CO¹³⁺ at a bond length of 0.25, 3sσ state: a lower bound for an excited state, by cutting at its nodes

An electron moves around two fixed nuclei on the z axis: A, of charge 8, at z = −0.125, and B, of charge 6, at z = 0.125. Its distances are a from A and b from B. In atomic units, without the constant Coulomb energy between A and B,
  H = −∇²/2 + V, with V = −8/a − 6/b.
Use the prolate spheroidal coordinates λ = 4(a + b) and μ = 4(a − b), and let p = λ² − μ², so that λ ≥ 1, −1 ≤ μ ≤ 1 and V = 16μ/p − 112λ/p. The eigenfunctions with angular momentum 0 about the axis can be taken to be a function of λ times a function of μ. E is the energy of the one with two nodes in λ and no nodes in μ, named here by its united-atom limit. Numerically, E ≈ −8.98376 (computed). The task is to prove E ≥ −8.99 without a basis set.

On functions of λ and μ, 0.03125p(H + 8.99) acts as the sum of
  L = −(λ² − 1)∂²/∂λ² − 2λ∂/∂λ + 0.2809375λ² − 3.5λ and
  M = −(1 − μ²)∂²/∂μ² + 2μ∂/∂μ + 0.5μ − 0.2809375μ².
Let F be L's eigenvalue with two nodes, and G be M's with no nodes. If −8.99 is replaced by a higher energy, F + G falls, because p > 0, and it vanishes at E. So the claim is that F + G ≥ 0. Numerically F ≈ 0.14340 and G ≈ −0.13845, so the two lower bounds can afford to lose 0.00495 between them.

To bound an eigenvalue with n nodes, cut the range at any n points. Vanishing there is n conditions, so by the min–max principle the eigenvalue is at least the lowest of the pieces' own lowest eigenvalues, for functions that vanish at the cuts. Nothing is lost if the cuts are at the true nodes. By Barta's inequality, a piece's lowest eigenvalue is at least the infimum of w = Lφ/φ, or Mφ/φ, for any smooth φ that is positive inside it. Take φ to be exp(−S) times a factor that vanishes at the cuts, with separate coefficients in S on each piece. Each round works on one variable, and first tries moving its cuts, if any are free to move. If there are none, or that wins back too little of the loss, it adds a term instead. The terms to try are drawn at random from a short list, with some constants sized from the computed mean of λ on its outermost piece. They are judged by the total over the pieces, since moving the cuts can share out a gain. Optimized values are only computed. The losses come from the printed numbers, as does the final percentage, which is rounded up.

A hydrogen-like 3s orbital with this energy has its radial nodes at r ≈ 0.150 and 0.558. At that distance from the axis in the midplane, λ = √(1 + 64r²), so first cut at λ = 1.6 and 4.6. With only λ in S, some piece has no bound (computed), so include ln(λ) too.
On 1 ≤ λ ≤ 1.6, with φ = (1.6 − λ) exp(−αλ − β ln(λ)),
  w = −β(λ² − 1)/λ² + 2β + (2α − 3.5)λ + 0.2809375λ² − 2β(λ² − 1)/(λ(1.6 − λ)) − 2α(λ² − 1)/(1.6 − λ) + 2λ/(1.6 − λ) − (β/λ + α)²(λ² − 1).
The best choice is α ≈ 1.07 and β ≈ −0.118, for which inf w ≈ 2.02.
On 1.6 ≤ λ ≤ 4.6, with φ = (4.6 − λ)(λ − 1.6) exp(−αλ − β ln(λ)),
  w = −β(λ² − 1)/λ² + 2β + (2α − 3.5)λ + 0.2809375λ² + 2β(6.2 − 2λ)(λ² − 1)/(λ(4.6 − λ)(λ − 1.6)) − (2 + 12.4λ − 6λ²)/((4.6 − λ)(λ − 1.6)) + 2α(6.2 − 2λ)(λ² − 1)/((4.6 − λ)(λ − 1.6)) − (β/λ + α)²(λ² − 1).
The best choice is α ≈ 0.415 and β ≈ 0.444, for which inf w ≈ −0.12.
On λ ≥ 4.6, with φ = (λ − 4.6) exp(−αλ − β ln(λ)),
  w = −β(λ² − 1)/λ² + 2β + (2α − 3.5)λ + 0.2809375λ² + 2β(λ² − 1)/(λ(λ − 4.6)) + 2α(λ² − 1)/(λ − 4.6) − 2λ/(λ − 4.6) − (β/λ + α)²(λ² − 1).
The best choice is α ≈ 0.530 and β ≈ −1.32, for which inf w ≈ −2.45.

μ needs no cut.
On −1 ≤ μ ≤ 1, with φ = exp(−αμ),
  w = −α²(1 − μ²) + (0.5 − 2α)μ − 0.2809375μ².
The best choice is α ≈ 0.250, for which inf w ≈ −0.281.

Round 1. The bounds lose 2.6 on F and 0.14 on G, so work on F. The lowest piece is λ ≥ 4.6. A piece's level rises as it shrinks, so adjust the cuts numerically, towards equal bounds. Rounded, the new cuts are at λ = 1.945 and 5.452, and inf w on the pieces is 0.047, 0.042 and 0.044.

Round 2. The bounds lose 0.10 on F and 0.14 on G, so work on G. The best S is about 0.25μ, for which w is −0.24, −0.12, −0.06, −0.10 and −0.20 at μ = −0.9, −0.5, 0, 0.4 and 0.8. Try another term in S:
  term | inf w
  μ² | −0.1467
  μ⁶ | −0.2190
  ln(1 + μ²) | −0.1726
Keep μ², so that S = αμ + βμ².

Round 3. The bounds lose 0.10 on F and 0.0083 on G, so work on F. An attempt to move the cuts gains little. The piece whose bound is furthest below its own computed level is λ ≥ 5.452, where the best S is about 0.53λ − 1.55 ln(λ), for which w is 11.09, 0.87, 0.06, 1.20 and 4.15 at λ = 5.7, 6.8, 9.2, 15.2 and 26.8. Try another term in S:
  term | inf w on each piece
  ln(10 + λ) | 0.061, 0.060, 0.365
  1/(10 + λ) | 0.061, 0.061, 0.214
  1/(1 + λ) | 0.058, 0.059, 0.378
  1/λ | 0.059, 0.066, 0.389
  λ² | 0.061, 0.058, 0.044
On the unbounded piece, λ² or λ³ would send w to −∞, so neither is ever used there, and the last entry in such a row is just the old bound.
Keep 1/λ, which has the highest total, so that S = αλ + β ln(λ) + γ/λ.

Round 4. The bounds lose 0.084 on F and 0.0083 on G, so work on F. The lowest piece is 1 ≤ λ ≤ 1.945. A piece's level rises as it shrinks, so adjust the cuts numerically, towards equal bounds. Rounded, the new cuts are at λ = 1.9245 and 5.3824, and inf w on the pieces is 0.1389, 0.1388 and 0.1390.

Round 5. The bounds lose 0.0046 on F and 0.0083 on G, so work on G. The best S is about 0.2557μ − 0.0364μ², for which w is −0.1328, −0.1467, −0.1382, −0.1305 and −0.1360 at μ = −0.9, −0.5, 0, 0.4 and 0.8. Try another term in S:
  term | inf w
  μ⁶ | −0.14562
  μ³ | −0.13852
  1/(2 + μ) | −0.14252
Keep μ³, so that S = αμ + βμ² + γμ³.

Round 6. The bounds lose 0.0046 on F and 0.00007 on G, so work on F. An attempt to move the cuts gains little. The piece whose bound is furthest below its own computed level is λ ≥ 5.3824, where the best S is about 0.519327λ − 1.037 ln(λ) + 3.72/λ, for which w is 1.1746, 0.1448, 0.1462, 0.2066 and 1.9828 at λ = 5.6, 6.8, 9.2, 15.1 and 26.8. Try another term in S:
  term | inf w on each piece
  λ³ | 0.1413, 0.1392, 0.1390
  ln(1 + λ) | 0.1409, 0.1394, 0.1480
  ln(10 + λ) | 0.1411, 0.1393, 0.1438
  1/(1 + λ) | 0.1412, 0.1394, 0.1475
Keep ln(1 + λ), which has the highest total, so that S = αλ + β ln(λ) + γ/λ + δ ln(1 + λ).

The bounds are now about 0.13944 and −0.13852, whose sum is safely positive. So it is enough to prove F ≥ 0.139 and G ≥ −0.139. On each piece, try subsets of the terms, and keep the fewest that leave room for rounding. Round their coefficients one at a time, optimizing the rest again. With these rounded coefficients, each piece's inequality is one for a polynomial on an interval, and is proved by Bernstein subdivision:
  1 ≤ λ ≤ 1.9245: φ = (1.9245 − λ) exp(−S) with S = 1.0196λ + 0.18 ln(λ) − 1.2 ln(1 + λ) gives w ≥ 0.139
  1.9245 ≤ λ ≤ 5.3824: φ = (5.3824 − λ)(λ − 1.9245) exp(−S) with S = 0.52976λ − 0.052 ln(λ) − 0.02/λ − 0.25 ln(1 + λ) gives w ≥ 0.139
  λ ≥ 5.3824: φ = (λ − 5.3824) exp(−S) with S = 0.52074λ + 4.5/λ − 1.07 ln(1 + λ) gives w ≥ 0.139
  −1 ≤ μ ≤ 1: φ = exp(−S) with S = 0.259μ − 0.0356μ² − 0.003μ³ gives w ≥ −0.139
Hence F + G ≥ 0, and E ≥ −8.99, which is within 0.070% of the computed E.